Width of the third band of the optical superlattice 0.5 cos 4x − cos 6x

An atom on the infinite line has H = −d²/dx² + V with V = 0.5 cos 4x − cos 6x, of period π, in recoil units. Bound the width of band 3, counting the lowest as 1.

Bounds are rounded outwards (lower ones down, upper ones up). Percentages, and bounds on the width for this V, come from the printed numbers.

V is even, so by Floquet theory gap n lies between the levels aₙ and bₙ that grow out of cos nx and sin nx. Band 3 runs from max(a₂, b₂) to min(a₃, b₃), and bounding all four as below shows that these are a₂ and a₃. Subdividing the period proves V ≥ v = −1.29, against −1.5 from the amplitudes alone.

a₂ is the second level among 1, cos 2x, cos 4x, …, where
V × 1 = 0.5 cos 4x − cos 6x
V cos 2x = 0.25 cos 2x − 0.5 cos 4x + 0.25 cos 6x − 0.5 cos 8x
V cos 4x = 0.25 − 0.5 cos 2x + 0.25 cos 8x − 0.5 cos 10x
Twice the mean of f(H − E)g, for f and g up to cos 4x, is the matrix

  [−2E, 0, 0.5]
  [0, 4.25 − E, −0.5]
  [0.5, −0.5, 16 − E]

At E = 4.229 its pivots in Gaussian elimination (exact in sign) are −8.46, 0.0210 and −0.104. As two are negative, min–max gives a₂ < 4.229. On the omitted waves H − E ≥ q² + v − E, where q ≥ 6 is the wave number. So the Schur complement is at least the matrix minus Σ uuᵀ/(q² + v − E), with u each wave's column of couplings. For the lower bound take E = 4.222:

omitted | u | denominator
cos 6x | (−1, 0.25, 0) | 36 − 1.29 − 4.222 = 30.488
cos 8x | (0, −0.5, 0.25) | 64 − 1.29 − 4.222 = 58.488
cos 10x | (0, 0, −0.5) | 100 − 1.29 − 4.222 = 94.488

The entries that change are
(1, 1): −8.444 − 1/30.488 ≈ −8.476800
(1, 2): 0 + 0.25/30.488 ≈ 0.008200
(2, 2): 0.028 − 0.0625/30.488 − 0.25/58.488 ≈ 0.021676
(2, 3): −0.5 + 0.125/58.488 ≈ −0.497863
(3, 3): 11.778 − 0.0625/58.488 − 0.25/94.488 ≈ 11.774286

The pivots become −8.48, 0.0217 and 0.395. As only one is negative, a₂ ≥ 4.222.

a₃ is the second level among cos x, cos 3x, cos 5x, …, where
V cos x = 0.25 cos 3x − 0.25 cos 5x − 0.5 cos 7x
V cos 3x = 0.25 cos x − 0.5 cos 3x + 0.25 cos 7x − 0.5 cos 9x
V cos 5x = −0.25 cos x + 0.25 cos 9x − 0.5 cos 11x
Up to cos 5x the matrix is

  [1 − E, 0.25, −0.25]
  [0.25, 8.5 − E, 0]
  [−0.25, 0, 25 − E]

At E = 8.509 its pivots are −7.51, −0.000677 and 16.6. As two are negative, a₃ < 8.509. For the lower bound take E = 8.503:

omitted | u | denominator
cos 7x | (−0.5, 0.25, 0) | 49 − 1.29 − 8.503 = 39.207
cos 9x | (0, −0.5, 0.25) | 81 − 1.29 − 8.503 = 71.207
cos 11x | (0, 0, −0.5) | 121 − 1.29 − 8.503 = 111.207

The entries that change are
(1, 1): −7.503 − 0.25/39.207 ≈ −7.509376
(1, 2): 0.25 + 0.125/39.207 ≈ 0.253188
(2, 2): −0.003 − 0.0625/39.207 − 0.25/71.207 ≈ −0.008105
(2, 3): 0 + 0.125/71.207 ≈ 0.001755
(3, 3): 16.497 − 0.0625/71.207 − 0.25/111.207 ≈ 16.493874

The pivots become −7.51, 0.000432 and 16.4. As only one is negative, a₃ ≥ 8.503.

So 4.274 ≤ a₃ − a₂ ≤ 4.287. With other numbers of waves in each sector:

waves | a₂ | a₃ | uncertainty/width | time
2 | [4.219, 4.251] | [8.5034, 8.5084] | 0.86% | 2 ms
3 | [4.2227, 4.2289] | [8.5034, 8.5084] | 0.26% | 2 ms
4 | [4.2228, 4.2269] | [8.5034, 8.5070] | 0.18% | 2 ms
5 | [4.2228917, 4.2228977] | [8.50353462, 8.50353484] | 0.00015% | 3 ms

The width therefore lies in [4.28063692, 4.28064314], about 86% of the free value 9 − 4. Against a₃ ≈ 8.5035346 (from a more precise calculation), the upper bound from three waves, 8.5083199, is 0.0047853 too high and the lower one, 8.5034283, is 0.0001063 too low. Using the smallest denominator throughout would leave it 0.0029670 too low. Aronszajn's projection of V − v on the same waves leaves it 0.0000524 too low.

A band's Wannier function is centred on x = 0 if its two edges have the same parity, and on π/2 otherwise (Kohn, Zak). Certified with up to 24 waves, and rounded outwards:

band | bottom | top | centre
1 | a₀ ≥ −0.0218 | b₁ ≤ 0.9643 | π/2
2 | a₁ ≥ 0.9836 | b₂ ≤ 3.7234 | π/2
3 | a₂ ≥ 4.2228 | a₃ ≤ 8.5036 | 0
4 | b₃ ≥ 9.5020 | b₄ ≤ 16.0163 | 0
5 | a₄ ≥ 16.0244 | a₅ ≤ 24.9989 | 0

Changing one amplitude:

amplitude of cos 6x | width of band 3
1 | [4.28, 4.29]
0 | [4.75, 4.76]
−0.5 | [4.51, 4.52]
−1 | [4.28, 4.29]
−2 | [3.84, 3.85]
−3 | [3.45, 3.46]